Finite-size gap criteria for a 5-state chain with a matrix-product ground state

On an infinite chain with the states |0⟩, |1⟩, |2⟩, |3⟩, |4⟩, Ω has amplitudes ⋯A(s₁)A(s₂)⋯, where
A(0) = [[1,0,0], [0,0,0], [0,0,−1]]
A(1) = [[0,0,0], [0,0,1], [1,0,0]]
A(2) = [[0,1,0], [0,0,−1], [−1,0,0]]
A(3) = [[0,0,1], [0,0,0], [0,0,0]]
A(4) = [[0,0,0], [1,0,0], [0,0,0]]
In H = Σhᵢ, each h projects 2 adjacent sites on the kernel of their density matrix in Ω. Bound the bulk gap Δ.

All bounds are rounded outwards (lower ones down, upper ones up). The percentage width comes from the printed bounds, as does the percentage after “at least”, which is rounded down.

The entries of A(s₁)A(s₂) give the 2-site states that occur in Ω:
(1,1): |00⟩ + |24⟩ + |31⟩ − |32⟩
(1,2): |02⟩
(1,3): |03⟩ + |21⟩ − |22⟩ − |30⟩
(2,1): |11⟩ − |12⟩ − |21⟩ + |22⟩ + |40⟩
(2,2): |42⟩
(2,3): −|10⟩ + |20⟩ + |43⟩
(3,1): −|01⟩ + |02⟩ + |10⟩ − |20⟩
(3,2): |12⟩ − |22⟩
(3,3): |00⟩ + |13⟩ − |23⟩
They span 9 of 25 dimensions. Products of length 2 span all 3×3 matrices and 3 sites have exactly 9 zero-energy states. So on any longer stretch those differ only by their end indices, and Ω is the infinite chain's only one. The range of h is the orthogonal complement, spanned by these orthogonal vectors (squared norms in brackets):
φ₁ = |04⟩ (1); φ₂ = |14⟩ (1); φ₃ = |33⟩ (1); φ₄ = |34⟩ (1); φ₅ = |41⟩ (1); φ₆ = |44⟩ (1)
φ₇ = |13⟩ + |23⟩ (2); φ₈ = |24⟩ − |31⟩ (2); φ₉ = |24⟩ + |31⟩ + 2|32⟩ (6); φ₁₀ = 6|00⟩ − 3|13⟩ + 3|23⟩ − 2|24⟩ − 2|31⟩ + 2|32⟩ (66)
φ₁₁ = |10⟩ + |20⟩ (2); φ₁₂ = 2|01⟩ + |10⟩ − |20⟩ + 2|43⟩ (10)
φ₁₃ = |03⟩ + |30⟩ (2); φ₁₄ = |11⟩ − |40⟩ (2); φ₁₅ = |03⟩ − |11⟩ − 2|21⟩ − |30⟩ − |40⟩ (8); φ₁₆ = 3|03⟩ + |11⟩ + 8|12⟩ + 2|21⟩ + 8|22⟩ − 3|30⟩ + |40⟩ (152)

H² is H plus anticommutators, and only those of overlapping terms can be negative. Projectors obey {h₁,h₂} ≥ −c(h₁ + h₂), where c² is the largest eigenvalue x < 1 of h₁h₂. Its distinct blocks with such an x above 0:
On the 31 states connected to |000⟩ h₁ and h₂ have ranks 18 and 17; x = 0.833
On the 39 states connected to |001⟩ h₁ and h₂ have ranks 24 and 25; x = 0.780
On the 36 states connected to |003⟩ h₁ and h₂ have ranks 21 and 23; x = 0.813
So c ≤ 0.913: H² ≥ (1 − 2c)H has coefficient −0.826 and fails.

Finite-size criteria. Let εₘ be the least nonzero level of m consecutive terms. Here ε₃ ≥ 0.0698, so for weights wⱼ the translates of (Σwⱼhⱼ)² sum to at least ε₃(Σwⱼ)²H/3, by Cauchy–Schwarz. That sum counts the products of terms n apart with weight qₙ = Σwⱼwⱼ₊ₙ. Compared with q₁H², it lacks only products of commuting terms, which are ≥ 0, and h² = h bounds its excess.
Knabe's flat weights: w = (1, 1, 1), q = (3, 2, 1), so 2H² + H ≥ (3²/3)·0.0698H, which is empty unless ε₃ > 1/3.
Gosset and Mozgunov's j(m + 1 − j): w = (3, 4, 3), q = (34, 24, 9), so 24H² + 10H ≥ (10²/3)·0.0698H, which is empty unless ε₃ > 3/10.

The transfer map E(X) = ΣA(s)XA(s)ᵀ is [[1,1,1], [1,0,2], [2,0,1]] on X₁₁,X₂₂,X₃₃ and [[0,−1,0], [0,0,2], [−1,0,−1]] on X₁₂,X₂₃,X₃₁ (likewise transposed). From (x − 1)²(x − 3)(x² + 2x + 2)²(x² + x + 1) = 0 its top eigenvalue is λ = 3, with left eigenvector L = diag(6, 2, 5) and right R = diag(1, 1, 1). The next in modulus is 1.414e^(±0.75πi), so the correlation length is 1.33.

Upper bound. Superpose, with phases zˣ = e^(ikx), the states in which site x has B in place of A, where B(0) = 2e₁₃, B(1) = −3e₁₁ + e₃₃, B(2) = 4e₁₁ − e₃₃, B(3) = 0, B(4) = e₃₁ in matrix units eᵢⱼ. A term of H feels only the copies with B under it, and each φ with N ≠ 0 contributes:
φ | N = ⟨φ|BA + zAB⟩ | tr(N†LNR)/‖φ‖²
φ₁ | −ze₃₁ | 5
φ₂ | ze₂₁ | 2
φ₄ | ze₁₁ | 6
φ₅ | −3ze₂₁ | 18
φ₇ | e₁₃ | 3
φ₈ | −ze₁₃ − ze₂₁ | 4
φ₉ | −ze₁₃ − ze₂₁ | 4/3
φ₁₀ | (9+8z)e₁₃ + 2ze₂₁ | 439/33 + (144/11) cos k
φ₁₁ | e₁₁ | 3
φ₁₂ | (−3−6z)e₁₁ + 2ze₃₃ | 29 + (108/5) cos k
φ₁₄ | −ze₂₃ − 3ze₃₁ | 47/2
φ₁₅ | −ze₂₃ − 3ze₃₁ | 47/8
φ₁₆ | 8e₁₂ + ze₂₃ + 3ze₃₁ | 431/152
The sum 24421/209 + (1908/55) cos k, over λ²tr(LR) = 117, is the energy per site: 0.7022 at k = π. Copies 0,1,2,3 sites apart overlap by 63/13, −22/13, 14/39, 100/351, and the Fourier sum of all overlaps is the squared norm per site, 101/13. So Δ ≤ 0.0904. The single mode Σₓe^(ikx)(Oₓ − ⟨O⟩)Ω with O = |2⟩⟨3| and k = 2π/3 gives 0.381. Optimizing B on 1, 2, 3 sites (36, 180, 900 parameters, 7 s) gives Δ ≤ 0.0773, 0.0662, 0.0651 at k = 13π/16.

The lower bounds from each length follow, but no length makes a finite-size criterion positive. A semidefinite program also finds a γ for which H² − γH splits into positive m-term pieces and positive distant products, so Δ ≥ γ.
m | largest matrix | εₘ ≥ | unknowns in the program | γ | seconds
2 | 39 | 0.0870 | 29 | fails (≈ −0.50) | 0.08
3 | 203 | 0.0698 | 1658 | 0.0167 | 5

So 0.0167 ≤ Δ ≤ 0.0651, a width of 74% of the upper bound. The level ε₃ exceeds Δ by at least 7.2%.

Multiplying A(1) by t and rebuilding h gives these brackets, from γ on 3 terms and B on 2 sites:
t | correlation length | Δ
1/3 | 1.35 | 0.000464 to 0.0216
1/2 | 1.36 | 0.00851 to 0.0403
1 | 1.33 | 0.0167 to 0.0662
2 | 1.59 | 0 to 0.0343
3 | 2.28 | 0 to 0.0155